How much frustration a ferromagnet on a modulated body-centred cubic lattice survives, J = (−1, −1, J₃, −0.5)

Spins 1/2 sit on an infinite body-centred cubic lattice with a periodic pattern of couplings. Its 3D cell has four sites (A1, A2, B1, B2), and A1(1,0,0) is A1 shifted by (1,0,0) cells. Each cell's 16 bonds form four symmetry classes:
class 1, J₁ = −1: A1–A1(1,0,0), A2–A2(0,1,0) (making chains)
class 2, J₂ = −1: A1–B1, A1–B1(−1,−1,0), A1–B2, A1–B2(−1,−1,0), A2–B1, A2–B1(1,1,0), A2–B2(0,0,−1), A2–B2(1,1,−1) (making sheets)
class 3, J₃ > 0: B1–B1(1,0,0), B1–B1(0,1,0), B2–B2(1,0,0), B2–B2(0,1,0) (making sheets)
class 4, J₄ = −0.5: A1–A1(0,1,0), A2–A2(1,0,0) (making chains)
H = Σ J Sᵢ·Sⱼ counts each bond once, with ħ = 1. Bound J₃*, the largest J₃ at which the fully polarized state is a ground state.

Bounds are rounded outwards (lower ones down, upper ones up), and a tiny safety margin can shift even round values. Gaps come from the printed bounds.

Let p₁, p₂, p₃, p₄ average the singlet projector Π = 1/4 − S·S by class. A cell's energy exceeds the polarized state's by 2p₁ + 8p₂ − 4J₃p₃ + p₄. Three spins obey aΠ₁₂ + bΠ₂₃ ≥ Π₁₃/(1/a + 1/b) for a, b > 0, like conductances in series. The path B1–A2–A2(0,−1,0)–B1(1,0,0) spans a class-3 bond. Sharing each ferromagnetic coupling among that path's symmetry copies gives 1/2 to its one class-1 bond and 1 to each of its two class-2 bonds. So J₃* ≥ 1/(2 + 2 × 1) = 1/4.

To test a magnon, tilt the spins by small angles proportional to u = 2, 2, 5, 5 on A1, A2, B1, B2, changing sign with each step along the first or second axis. A bond's Π is then proportional to (Δu)², and by class Σ(Δu)² is 2 × 4² = 32, 8 × 3² = 72, 4 × 10² = 400 and 2 × 4² = 32. So J₃* ≤ (32 + 72 + 0.5 × 32)/400 = 3/10 = 0.3.

A search for compact bound states of two, three or four magnons found none that beats one magnon.

Spread the coefficients of 2p₁ + 8p₂ − 4J₃p₃ + p₄ over a cluster to make an operator W, perhaps with added terms whose weights cancel over equivalent places. If W ≥ 0, then summing its symmetry copies shows that no state lies below the polarized one, so J₃* ≥ J₃. Here is one of 12 clusters tried with tuned weights, the best trade-off of bound and simplicity in its size range:
I, a square with two of its 20 neighbours: A1, B1, B1(−1,0,0), A1(0,1,0), A1(−1,0,0), A1(1,1,0)
The table has the best J₃ at which a search by Newton's method certified each, to 0.001, with the number of free weights in brackets.
cluster | sites | equal weights | tuned weights | added pair terms | added four-site terms | gap relative to 0.300 | seconds
I | 6 | 0.285 | 0.299 (1) | none free | none free | 0.33% | 0.1

At J₃ = 0.29, number the sites of I from 1 to 6 and share out these weights evenly:
Π, class 1, total 2: 2 over 1–5, 4–6
Π, class 2, total 8: 5.4 over 1–2, 3–4; 2.6 over 2–6, 3–5
Π, class 3, total −1.16: −1.16 over 2–3
Π, class 4, total 1: 1 over 1–4
Interval Cholesky factorization proves W ≥ 0.030 outside the polarized multiplet, where it vanishes, so J₃* ≥ 0.29. The table's 0.299 comes from a separate certificate at that J₃, with the weights tuned to seven decimals.

The best lower bound is the table's entry for I with tuned weights, whose certificate isn't printed. So 0.299 ≤ J₃* ≤ 0.300. The two sides are only 0.001 apart.